Conditions for an energy difference from 2-RDM bounds: 6 electrons in 6 orbitals of the cation [CH2+]COF

The cation C₂H₄FO⁺ (SMILES [CH2+]COF, with its heavy atoms numbered from the left). Bond lengths in Å: C1–H5 1.09; C2–H8 1.13. We keep 6 electrons in 6 localized RHF/6-31G orbitals, and freeze the other 26. Filled in the mean field: 1 = σ(C1–H5), 2 = σ(C2–H8), 3 = p(O). Empty: 4 = p(C1), 5 = σ*(C2–H8), 6 = σ*(C1–H5).

H = Σ h_pq E_pq + ½ Σ (pq|rs)(E_pq E_rs − δ_qr E_ps), where E_pq = a_p†a_q + b_p†b_q, and a and b annihilate up and down electrons. Our bounds are for this finite model, defined by these rounded integrals, with h_pq = h_qp, (pq|rs) = (qp|rs) = (rs|pq) and all others zero. Repulsion integrals under 5 were replaced by their mean field. All energies are in millihartree.
h11 = −2668, h22 = −2672, h33 = −2598, h44 = −2218, h55 = −1805, h66 = −1721, h12 = 31, h15 = 2, h16 = −115, h23 = −74, h24 = 22, h25 = −166, h26 = 2, h34 = −4, h35 = 17, h45 = −42, h46 = −5, h56 = 25
(11|11) = 709, (11|22) = 248, (11|33) = 213, (11|44) = 496, (11|55) = 229, (11|66) = 646, (22|22) = 643, (22|33) = 289, (22|44) = 326, (22|55) = 608, (22|66) = 239, (33|33) = 798, (33|44) = 232, (33|55) = 290, (33|66) = 205, (44|44) = 569, (44|55) = 300, (44|66) = 458, (55|55) = 630, (55|66) = 221, (66|66) = 653
(14|14) = 44, (16|16) = 158, (24|24) = 36, (25|25) = 151, (34|34) = 6, (35|35) = 8, (45|45) = 11, (46|46) = 25
(11|15) = 15, (11|16) = 15, (11|24) = 56, (11|25) = 34, (11|26) = −11, (11|34) = −22, (22|12) = −6, (22|15) = −9, (22|16) = 39, (22|24) = −81, (22|25) = 7, (22|26) = 16, (22|35) = 23, (22|45) = −7, (33|16) = 11, (33|23) = 10, (33|24) = −21, (33|25) = 46, (33|34) = 47, (33|35) = −51, (33|45) = −20, (44|15) = 5, (44|16) = 113, (44|24) = 55, (44|25) = 45, (44|34) = −26, (44|35) = 6, (44|45) = −7, (55|15) = −9, (55|16) = 33, (55|24) = −80, (55|25) = −26, (55|26) = 15, (55|35) = 25, (66|15) = 13, (66|16) = −35, (66|24) = 49, (66|25) = 31, (66|26) = −12, (66|34) = −19
(12|14) = 9, (12|16) = −5, (12|46) = 6, (14|26) = 6, (14|46) = 29, (16|24) = 17, (16|25) = 7, (16|34) = −8, (16|56) = 6, (23|25) = 11, (24|26) = −5, (24|34) = −6, (25|35) = −7, (25|45) = −37, (25|56) = 7, (26|46) = 5, (34|35) = −5

Let Δ be the energy of the lowest doublet with 5 electrons less that of the lowest singlet with 6, which is an ionization energy within these orbitals. The difference of two lower bounds only estimates Δ. A rigorous window takes each lower bound against the other state's upper bound, so its width is the sum of the two gaps. Which conditions narrow it? The variational 2-RDM (two-electron reduced density matrix) lower bound, or bootstrap, is a semidefinite program. Its unknowns are the one- and two-body moments (expectation values), and it minimizes ⟨H⟩ under conditions that the true state meets. The moments that it finds, the minimizer, need not be those of any state. They can be taken real, and averaged over spin rotations. For an open shell, averaging over rotations makes the program smaller but the bound weaker. We start with the sum rules ⟨N⟩ = 6, ⟨E_pq N⟩ = 6⟨E_pq⟩ and ⟨S²⟩ = 0 for the singlet, or ⟨N⟩ = 5, ⟨E_pq N⟩ = 5⟨E_pq⟩ and ⟨S²⟩ = ¾ for the doublet, and with ⟨O†O⟩ ≥ 0 for every O that removes two electrons (the P condition), adds two (Q) or moves one (G). At each step we try further conditions, going on to larger ones, up to a limit, if none gains much. We shortlist them by their results, and from that list keep for both states the cheapest that narrows the window at least three quarters as much as the best. Where a cost differs between the states we give the larger.

For orbital 1, say, α1 = a1†a1, β1 = b1†b1, α1′ = 1 − α1, n1 = E11, m1 = 2 − n1, q1 = n1 − 1, S1 is its spin, and z1, s1 and d1 project on zero, single and double occupation. Numbers are computed in floating point unless they are called proved. Proved bounds are rounded outwards. Unproved energies and gains can be off by 1 in their last digit, as we round them so that they add up. Working uses the printed numbers, an expectation value given without working uses the unrounded moments, and a 0 may be a small number rounded.

The upper bounds come from trial states. Their main configurations are given as the number of electrons in each orbital, with their weights rounded down.
With 6 electrons, the lowest singlet eigenvector is at −10757.682, with 222000 98.0%, 202020 0.84%, 022002 0.75%, 022200 0.15%, 202200 0.05%, 112101 0.04%.
With 5 electrons, the lowest doublet eigenvector is at −9990.810, with 221000 87.5%, 212000 9.6%, 201020 0.66%, 021002 0.65%, 211100 0.29%, 211010 0.24%.
They put Δ at 766.872.

Step 1. P, Q and G leave gaps of 1.244 and 2.301. So the difference of the two lower bounds has an error of −1.057, and the window on Δ has width 3.545.

We look at the singlet. We show a few of the moments, rounded, in units of 10⁻⁴. We mostly pick ones that differ a lot from the trial state's, or that a test below depends on.
moment | meaning | trial state | minimizer
m1m2 | holes in σ(C1–H5) times holes in σ(C2–H8) | 8 | 108
m1n5 | holes in σ(C1–H5) times electrons in σ*(C2–H8) | 4 | 77
m2n4 | holes in σ(C2–H8) times electrons in p(C1) | 33 | 116
m2n5 | holes in σ(C2–H8) times electrons in σ*(C2–H8) | 347 | 355
m3n5 | holes in p(O) times electrons in σ*(C2–H8) | 3 | 27
E42² | a pair from σ(C2–H8) to p(C1) | −481 | −649
E41E62 | electrons from σ(C1–H5) to p(C1) and from σ(C2–H8) to σ*(C1–H5) | 6 | −192
Against the trial state, the minimizer changes the terms of H that move no electrons by +1.82. Among the others, it saves most on moving two electrons from σ(C1–H5) and σ(C2–H8) to p(C1) and σ*(C1–H5) (−0.61), then a pair from σ(C2–H8) to p(C1) (−0.60), then a pair from σ(C1–H5) to p(C1) (−0.54).
With K = n4 + n5 + n6 electrons excited, ⟨K(K − 1)⟩/⟨K⟩ would be 1 for double excitations alone. It is 1.02 in the trial state and 1.59 in the minimizer, whose excitations come in larger bunches.

To find the numbered tests, we scan thousands of simple inequalities at the minimizer, and pick a few that it breaks, favouring short ones with a large estimated gain.

(1) An odd number of electrons in σ(C2–H8), p(O) and σ*(C2–H8) leaves a net spin. With Y = m2 + m3 − n5 − 1 and T = S2 + S3 + S5, Y + 2Tz is odd, so its square is at least 1, and averaging over rotations gives 3Y² + 4T² ≥ 3.
⟨Y²⟩ = ⟨1 − m2 − m3 + 3 n5 + 2 z2 + 2 z3 + 2 d5 + 2 m2m3 − 2 m2n5 − 2 m3n5⟩ = 10000 − 204 − 20 + 3(179) + 2(99) + 2(3) + 2(88) + 2(9) − 2(355) − 2(27) = 9947
⟨T²⟩ = ⟨¾ s2 + ¾ s3 + ¾ s5 + 2 S2·S3 + 2 S2·S5 + 2 S3·S5⟩ = ¾(6) + ¾(15) + ¾(3) + 2(−4) + 2(0) + 2(−1) = 8
⟨3Y² + 4T² − 3⟩ = 3(9947) + 4(8) − 30000 = −127, which is impossible. The trial state gives 2.5.

We look at the doublet.
moment | meaning | trial state | minimizer
z1 | σ(C1–H5) empty | 91 | 98
m1m2 | holes in σ(C1–H5) times holes in σ(C2–H8) | 26 | 158
S1·S3 | spin correlation of σ(C1–H5) and p(O) | 0 | 40
S3·S6 | spin correlation of p(O) and σ*(C1–H5) | 0 | 14
E32 | an electron from σ(C2–H8) to p(O) | 2990 | 3084
Against the trial state, the minimizer changes the terms of H that move no electrons by +3.90. Among the others, it saves most on moving an electron from σ(C2–H8) to p(O) (−1.16), then an electron from p(O) to σ*(C2–H8) (−1.04), then a pair from σ(C2–H8) to σ*(C2–H8) (−0.80).

(2) An odd number of electrons in p(O) leaves a net spin. With Y = q3 and T = 2 S1 − S3 + 2 S6, Y + 2Tz is odd, so 3Y² + 4T² ≥ 3.
⟨Y²⟩ = ⟨1 − s3⟩ = 10000 − 8855 = 1145
⟨T²⟩ = ⟨3 s1 + ¾ s3 + 3 s6 − 4 S1·S3 + 8 S1·S6 − 4 S3·S6⟩ = 3(21) + ¾(8855) + 3(8) − 4(40) + 8(−4) − 4(14) ≈ 6480
⟨3Y² + 4T² − 3⟩ = 3(1145) + 4(6480) − 30000 = −645, which is impossible. The trial state gives 122.

(3) The spin of p(O) can couple to σ(C1–H5) only while that holds one electron, and S1·S3 is −¾ in a singlet and ¼ in a triplet. So S1·S3 ≤ ¼ s1.
⟨¼ s1 − S1·S3⟩ = ¼(21) − 40 ≈ −35, which is impossible. The trial state gives 3.4.

Erdahl's T1 condition is ⟨O†O + OO†⟩ ≥ 0 for any sum O of products of three annihilators. The three-body terms cancel. T2 is like T1, but for products of a creator followed by two annihilators. Braces limit O to some orbitals. Three sets in braces give the orbitals for each of O's three factors. Doublet or quartet limits O to that spin. We can ask that a few orbitals have a positive reduced density matrix, with only the electron numbers and spins that the other orbitals can complete. Its higher moments are new unknowns, shared with any other condition on those orbitals.
A condition's cost is its number of Lagrange multipliers: one for an equation or inequality, and r(r + 1)/2 for each spin block with r rows, which makes 2034 for P, Q and G. Its gain is the rise in the bound when we add it and solve again.
To search for good orbitals for a type of condition, we estimate the gains of many choices for one state, solve with up to three of the most promising, and list the best for that state. Other candidates may just take the orbitals of a numbered test. In all we solve with 16 conditions, and list 9.
condition | cost | singlet's gain | doublet's gain | error | width
(1) alone | 1 | 0.216 | 0.017 | −1.256 | 3.312
density matrix of {1,3} | 15 | 0.000 | 0.032 | −1.025 | 3.513
(3) for every choice of orbitals | 30 | 0.022 | 0.062 | −1.017 | 3.461
quartet T2 on {2,3,5} | 45 | 0.001 | 0.259 | −0.799 | 3.285
density matrix of {1,3,6} | 105 | 0.021 | 0.088 | −0.990 | 3.436
doublet T2 on {2,4,6}†{2}{1,4,6} | 171 | 0.138 | 0.005 | −1.190 | 3.402
density matrices of {1,3,5} and {2,3,5} | 210 | 0.268 | 0.772 | −0.553 | 2.505
doublet T2 on {1,2,6}†{1,3}{3,6} | 231 | 0.004 | 0.080 | −0.981 | 3.461
T1 on {2,4}{2,4,5}{3,5,6} | 281 | 0.574 | 0.863 | −0.768 | 2.108
We keep T1 on {2,4}{2,4,5}{3,5,6}, and the gaps become 0.670 and 1.438.

Step 2. The doublet has the larger gap.
moment | meaning | trial state | minimizer
m1m2 | holes in σ(C1–H5) times holes in σ(C2–H8) | 26 | 149
m1n5 | holes in σ(C1–H5) times electrons in σ*(C2–H8) | 4 | 91
m1n6 | holes in σ(C1–H5) times electrons in σ*(C1–H5) | 299 | 312
E41² | a pair from σ(C1–H5) to p(C1) | −822 | −924
E42² | a pair from σ(C2–H8) to p(C1) | −235 | −452

The negative eigenvalues of the whole T1 matrix, over spin orbitals, add up to −348 in those units, with most weight on products of the orbitals 136 (12%), 235 (10%), 146 (8%) and 256 (7%). Those of T2 add up to −2109, led by 1†25 (3%), 6†24 (3%), 2†16 (3%) and 5†35 (3%).

(4) This tests the amplitude for moving a pair from σ(C1–H5) to p(C1) with the T1 operators u = a1b1a6 and v = a4b4a6, writing (u,v) for ⟨u†v + vu†⟩.
(u,u) = ⟨α1β1α6 + α1′β1′α6′⟩ = ⟨½ n6 + z1 − ½ m1n6⟩ = ½(159) + 95 − ½(312) = 18.5
(v,v) = ⟨α4β4α6 + α4′β4′α6′⟩ = ⟨1 − n4 − ½ n6 + d4 + ½ n4n6⟩ = 10000 − 110 − ½(159) + 28 + ½(28) = 9852.5
(u,v) = ⟨a4†b4†b1a1⟩ = ⟨½ E41²⟩ = ½(−924) = −462
For O = 20u + v, (O,O) = 400(18.5) + 9852.5 + 40(−462) = −1227.5, which is impossible. The trial state gives 460. Mixing in 1227.5/1687.5 ≈ 73% of the trial state would repair it, so alone it can close at most that much of the gap.

We solve with 25 conditions, and list 10.
condition | cost | singlet's gain | doublet's gain | error | width
(4) alone | 1 | 0.033 | 0.078 | −0.723 | 1.997
T1 on {1,4,6} | 37 | 0.095 | 0.120 | −0.743 | 1.893
quartet T2 on {2,3,5} | 45 | 0.003 | 0.090 | −0.681 | 2.015
density matrix of {1,4,6} | 105 | 0.200 | 0.188 | −0.780 | 1.720
T1 on {1,2,4,6} | 220 | 0.209 | 0.203 | −0.774 | 1.696
doublet T2 on {1,6}†{1,3}{1,5,6} | 253 | 0.000 | 0.029 | −0.739 | 2.079
T1 on {1,4}{1,6}{2,3,4,6} | 281 | 0.203 | 0.234 | −0.737 | 1.671
density matrices of {1,4,6}, {2,3,4} and {2,3,5} | 315 | 0.221 | 0.605 | −0.384 | 1.282
T1 on {1,4}{1,4,6}{2,3,4,6} | 328 | 0.205 | 0.239 | −0.734 | 1.664
T2 on {2,4,5}†{2,3}{3,4,5} | 681 | 0.009 | 0.204 | −0.573 | 1.895
We keep the density matrices of {1,4,6}, {2,3,4} and {2,3,5}, and the gaps become 0.449 and 0.833.

Step 3. The doublet has the larger gap.
moment | meaning | trial state | minimizer
m1m2 | holes in σ(C1–H5) times holes in σ(C2–H8) | 26 | 124
m1n5 | holes in σ(C1–H5) times electrons in σ*(C2–H8) | 4 | 94
n5n6 | electrons in σ*(C2–H8) times electrons in σ*(C1–H5) | 3 | 65
E42² | a pair from σ(C2–H8) to p(C1) | −235 | −367
E41E62 | electrons from σ(C1–H5) to p(C1) and from σ(C2–H8) to σ*(C1–H5) | 9 | −85

T2′ extends T2 by letting each of its two squares add its own single annihilators, on any of the same orbitals, to O.
We solve with 28 conditions, and list 11. From a long list like this one we also drop some at random, but never the best of all for that state.
condition | cost | singlet's gain | doublet's gain | error | width
density matrix of {1,2,6} | 105 | 0.010 | 0.043 | −0.351 | 1.229
T1 on {1,2,4,5} | 220 | 0.051 | 0.000 | −0.435 | 1.231
T1 on {1,2,4,6} | 220 | 0.032 | 0.039 | −0.377 | 1.211
density matrices of {1,2,6}, {1,3,5} and {2,3,6} | 315 | 0.011 | 0.068 | −0.327 | 1.203
T1 on {1,2,3,4,5} | 875 | 0.120 | 0.113 | −0.391 | 1.049
quartet T2 on {1,2,3,4,5}†{1,3,5,6}{2,3,5,6} | 1275 | 0.128 | 0.078 | −0.434 | 1.076
T1 on {1,2,4,6}{1,2,4,6}{1,2,3,4,5} | 1514 | 0.183 | 0.136 | −0.431 | 0.963
doublet T2 on {1,2,3,5,6}†{2,5}{1,3,5} | 1540 | 0.025 | 0.037 | −0.372 | 1.220
quartet T2 on {1,4,5,6}†{1,3,4,5,6}{2,3,4,5,6} | 1830 | 0.239 | 0.165 | −0.458 | 0.878
all of T1 | 2695 | 0.335 | 0.334 | −0.385 | 0.613
T2′ on {1,2,4,6} | 2928 | 0.224 | 0.127 | −0.481 | 0.931
We keep all of T1, and the gaps become 0.114 and 0.499.

Step 4. The doublet has the larger gap.
moment | meaning | trial state | minimizer
m1m2 | holes in σ(C1–H5) times holes in σ(C2–H8) | 26 | 110
m1n5 | holes in σ(C1–H5) times electrons in σ*(C2–H8) | 4 | 79
n5n6 | electrons in σ*(C2–H8) times electrons in σ*(C1–H5) | 3 | 66
E42² | a pair from σ(C2–H8) to p(C1) | −235 | −278
E41E62 | electrons from σ(C1–H5) to p(C1) and from σ(C2–H8) to σ*(C1–H5) | 9 | −89

We solve with 5 conditions, and list 3.
condition | cost | singlet's gain | doublet's gain | error | width
T1 on {1,2,3,4,5} | 875 | 0.000 | 0.000 | −0.385 | 0.613
density matrices of {1,2,4,6} and {2,3,4,5} | 1720 | 0.069 | 0.282 | −0.172 | 0.262
quartet T2 | 4095 | 0.065 | 0.139 | −0.311 | 0.409
We keep the density matrices of {1,2,4,6} and {2,3,4,5}, and the gaps become 0.045 and 0.217.

For comparison, P, Q and G would leave 0.121 and 0.732 with all of T1 at a cost of 2695, or 0.003 and 0.025 with all of T2′ at a cost of 30201.

For the member of the multiplet with Sz = S, which S₊ annihilates, instead of the average over rotations, P, Q and G alone would cost 5772 and leave an energy gap of 0.844 for the doublet.

For the conditions that we kept, the Lagrange multipliers write H as a constant plus terms with nonnegative expectation values (a sum-of-squares certificate, too long to print). Rounding them and the trial states, checking in exact arithmetic and rounding the result outwards proves −10757.728 ≤ E(singlet) ≤ −10757.682 and −9991.028 ≤ E(doublet) ≤ −9990.810.
So 766.654 ≤ Δ ≤ 766.918.